Quantum Max Cut on a 3-regular graph with 12 vertices and 18 edges

On 12 qubits, hᵢⱼ = (1 − SWAPᵢⱼ)/2 projects on a singlet. Bound the top eigenvalue λ of Σ hᵢⱼ over the 18 edges 1–2, 1–4, 1–11, 2–3, 2–10, 3–4, 3–5, 4–5, 5–6, 6–7, 6–9, 7–8, 7–12, 8–9, 8–12, 9–10, 10–11, 11–12.

Bounds are rounded outwards (lower ones down, upper ones up). Percentages come from the printed bounds, and the share of λ that the matching achieves is rounded down.

Any state's score bounds λ from below. A maximum cut, {1,3,6,8,10,12} | {2,4,5,7,9,11}, misses 4–5, 8–12, and scores 16/2 as a product state. Singlets on the matching 1–11, 2–10, 3–4, 5–6, 7–12, 8–9 leave 1/4 on the other edges, and score 6 + 12/4 = 9.

From above, a star of d edges has Σh ≤ (d+1)/2, so the positive parts of 2⟨h⟩ − 1 form a fractional matching. Its dual, yᵢ + yⱼ ≥ 1 with y = 1/2 on every vertex, gives λ ≤ (18 + 6)/2 = 12.

Squares of Hermitian operators are nonnegative, and expand by h² = h and {hᵢⱼ, hᵢₖ} = (hᵢⱼ + hᵢₖ − hⱼₖ)/2.
  (4 − (h₁,₂ + h₁,₁₁) − 3h₁,₄)² = 16 − 5(h₁,₂ + h₁,₁₁) − 12h₁,₄ − 1.5(h₂,₄ + h₄,₁₁) − 0.5h₂,₁₁, weight 24
  (6 − 2h₁,₂ − 4h₂,₃ − 3h₂,₁₀)² = 36 − 13h₁,₂ − 22h₂,₃ − 18h₂,₁₀ − 4h₁,₃ − 3h₁,₁₀ − 6h₃,₁₀, weight 13
  (5 − 3(h₅,₆ + h₆,₇) − h₆,₉)² = 25 − 15(h₅,₆ + h₆,₇) − 6h₆,₉ − 4.5h₅,₇ − 1.5(h₅,₉ + h₇,₉), weight 19
  (6 − 2h₆,₉ − 4h₈,₉ − 3h₉,₁₀)² = 36 − 13h₆,₉ − 22h₈,₉ − 18h₉,₁₀ − 4h₆,₈ − 3h₆,₁₀ − 6h₈,₁₀, weight 13
  (2 − (h₂,₁₀ + h₉,₁₀ + h₁₀,₁₁))² = 4 − 2(h₂,₁₀ + h₉,₁₀ + h₁₀,₁₁) − 0.5(h₂,₉ + h₂,₁₁ + h₉,₁₁), weight 27
  (6 − 2h₁,₁₁ − 3h₁₀,₁₁ − 4h₁₁,₁₂)² = 36 − 13h₁,₁₁ − 18h₁₀,₁₁ − 22h₁₁,₁₂ − 3h₁,₁₀ − 4h₁,₁₂ − 6h₁₀,₁₂, weight 13
  (3 − 2(h₃,₄ + h₃,₅ + h₄,₅))² = 9 − 6(h₃,₄ + h₃,₅ + h₄,₅), weight 48
  (3 − 2(h₇,₈ + h₇,₁₂ + h₈,₁₂))² = 9 − 6(h₇,₈ + h₇,₁₂ + h₈,₁₂), weight 48
The weighted sum is ≥ 0, with constant 24×16 + 13×36 + 19×25 + 13×36 + 27×4 + 13×36 + 48×9 + 48×9 = 3235. Dropping non-edges, each coefficient of −h should reach 288:
  1–2: 24×5 + 13×13 = 289
  1–4: 24×12 = 288
  1–11: 24×5 + 13×13 = 289
  2–3: 13×22 = 286, short by 2
  2–10: 13×18 + 27×2 = 288
  3–4: 48×6 = 288
  3–5: 48×6 = 288
  4–5: 48×6 = 288
  5–6: 19×15 = 285, short by 3
  6–7: 19×15 = 285, short by 3
  6–9: 19×6 + 13×13 = 283, short by 5
  7–8: 48×6 = 288
  7–12: 48×6 = 288
  8–9: 13×22 = 286, short by 2
  8–12: 48×6 = 288
  9–10: 13×18 + 27×2 = 288
  10–11: 27×2 + 13×18 = 288
  11–12: 13×22 = 286, short by 2
Since h ≤ 1, λ ≤ (3235 + 17)/288 < 11.2917.

Diagonalization certifies 10.5558 ≤ λ ≤ 10.5559. Measured from the lower end, the stars are 14% off and these squares 7.0%. At level k of a hierarchy, a semidefinite program finds the best sum of squares of degree-k polynomials in Paulis or swaps:
  Pauli level 1 (66 moments): λ ≤ 15.2387, 44% off
  swap level 1 (1551 moments, 2 s): λ ≤ 10.7988, 2.3% off
  Pauli level 2 (1551 moments, 2 s): λ ≤ 10.6329, 0.73% off

Uncertified ⟨h⟩ at swap level 1 (in brackets, the top eigenstate): 0.57 (0.61) on 1–2, 0.78 (0.77) on 1–4, 0.56 (0.53) on 1–11, 0.68 (0.66) on 2–3, 0.67 (0.64) on 2–10, 0.58 (0.66) on 3–4, 0.56 (0.54) on 3–5, 0.30 (0.16) on 4–5, 0.76 (0.77) on 5–6, 0.62 (0.58) on 6–7, 0.53 (0.56) on 6–9, 0.61 (0.67) on 7–8, 0.59 (0.60) on 7–12, 0.76 (0.76) on 8–9, 0.26 (0.12) on 8–12, 0.61 (0.57) on 9–10, 0.60 (0.61) on 10–11, 0.75 (0.76) on 11–12.

By the printed squares alone, the matching achieves 9/11.2917 ≥ 79.7% of λ.